Binary alloy on the close-packed bilayer, with V₁, V₁′, V₃ and V₃′

The infinite close-packed bilayer consists of the integer points (x, y, z) with z = 0 or 1 and x − y ≡ z mod 3, with metric R² = x² + xy + y² + 2z². Each site has an occupation n = 0 or 1, and H = Σ V nᵢnⱼ, counting each pair once, with couplings labelled by symmetry class. A solute atom has n = 1, and a host atom n = 0.

class | R² | example | pairs per site
1 | 3 | (0,0,0) to (1,1,0), Δz = 0 | 3
1′ | 3 | (0,0,0) to (1,0,1), Δz = ±1 | 3/2
3 | 9 | (0,0,0) to (3,0,0), Δz = 0 | 3
3′ | 9 | (0,0,0) to (2,1,1), Δz = ±1 | 3

Bound the least energy per site E₀ at each concentration θ from 0 to 1/3, for (V₁, V₁′, V₃, V₃′) = (4, 3, 3, 3).

With spatial averages θ = ⟨n⟩ and P = ⟨nᵢnⱼ⟩, the energy per site is E = 3V₁P₁ + (3/2)V₁′P₁′ + 3V₃P₃ + 3V₃′P₃′. An inequality that holds in every state of a small cluster can be averaged over all the cluster's symmetry images. That makes it a linear constraint on these moments in any configuration, periodic or not. Below, a, b, c, … are the values on a cluster's sites, in order, and brackets give the classes of their pairs. Coexisting domains of two structures attain the chord between their points (θ, E). Kanamori's method proves a chord to be E₀ by writing E minus the chord as a sum of nonnegative terms.

For (4, 3, 3, 3), E = 12P₁ + (9/2)P₁′ + 9P₃ + 9P₃′. A search of periodic cells suggests these structures, with moments (θ, P₁, P₁′, P₃, P₃′):
I: the pure host; (0, 0, 0, 0, 0); E = 0
II: solute atoms only at (0,0,0), (0,2,1), with periods (2,2,0), (−2,4,0) (8-site cell); (1/4, 0, 0, 0, 0); E = 0
III: solute atoms only where x − y ≡ 0, 7 mod 9 (6-site cell); (1/3, 1/9, 1/9, 0, 0); E = 11/6

Chord I–II is exact, as E = 12P₁ + (9/2)P₁′ + 9P₃ + 9P₃′ ≥ 0.
On the centred triangle a (0,0,0), b (3,0,0), c (1,1,0), d (0,3,0) [ac, bc, cd in class 1; ab, ad, bd in 3], the integer N = a+b+c+d has ⟨N⟩ = 4θ and ⟨N²⟩ = 4θ + 6P₁ + 6P₃, so (N−1)(N−2) ≥ 0 gives L₁ = 1 − 4θ + 3P₁ + 3P₃ ≥ 0.
On the 7-site cluster a (3,−3,0), b (−3,0,0), c (0,0,0), d (0,3,0), e (0,−1,1), f (1,0,1), g (−1,1,1), add these lines, whose means follow the arrows:
  −(a + b + d) − 2(c + e + f + g) → −11θ
  ef + eg + fg → 3P₁
  ce + cf + cg → 3P₁′
  ac + bc + cd → 3P₃
  ae + af + be + bg + df + dg → 6P₃′
Over 2⁷ states the least sum is −3, so L₂ = 3 − 11θ + 3P₁ + 3P₁′ + 3P₃ + 6P₃′ ≥ 0.
On a (1,−2,0), b (2,−1,0), c (0,0,0), d (3,0,0), e (4,1,0), f (−1,2,0), g (2,2,0), k (0,3,0), l (−2,4,0), m (3,−1,1), o (1,0,1), p (−1,1,1), r (2,1,1), s (0,2,1), t (1,3,1), add:
  −2(a + e + l) − 4(o + r + s) − 6(b + c + d + f + g + k + m + p + t) → −72θ
  2(ab + ac + bc + bd + cf + de + dg + eg + fk + fl + gk + kl + mo + mr + op + ps + rt + st) → 36P₁
  3(bm + cp + dm + fp + gt + kt) + bo + co + dr + fs + gr + ks → 24P₁′
  bf + bg + cd + ck + dk + fg → 6P₃
  3(bp + bs + cm + cr + ds + dt + fr + ft + gm + go + ko + kp) + 2(am + ap + em + et + lp + lt) → 48P₃′
Over 2¹⁵ states the least sum is −18, so L₃ = 3 − 12θ + 6P₁ + 4P₁′ + P₃ + 8P₃′ ≥ 0.
On a cluster of 16 sites, optimized weights (not listed), checked on all 2¹⁶ states, give L₄ = 15 − 60θ + 29P₁ + 16P₁′ + 21P₃ + 32P₃′ ≥ 0.
Chord II–III is not proved: E − (22θ − 155/28) = (49/32)L₁ + (1/7)L₂ + (9/28)L₃ + (39/224)L₄ ≥ 0 falls 1/28 short.

The formation energies E − (69/2)θ are −69/8 (II) and −29/3 (III). A linear program at fixed θ also bounds E₀, starting from the range that the one-site moment leaves each term alone (Fréchet's inequalities). The table gives its bound at the θ of II and III as larger clusters are admitted, and the worst gap there, relative to the 69/32 by which II beats a random arrangement with the same θ, which has E = 69/32.

θ | 1/4 | 1/3 | gap
each term alone (Fréchet) | 0 | 0 | 85%
plus L on ≤ 4 sites | 0 | 1 | 39%
plus L on ≤ 7 sites | 0 | 3/2 | 15%
plus L on ≤ 15 sites | 0 | 53/30 | 3.1%
plus L on ≤ 16 sites | 0 | 65/36 | 1.3%

The searches whose results were kept took 1 s.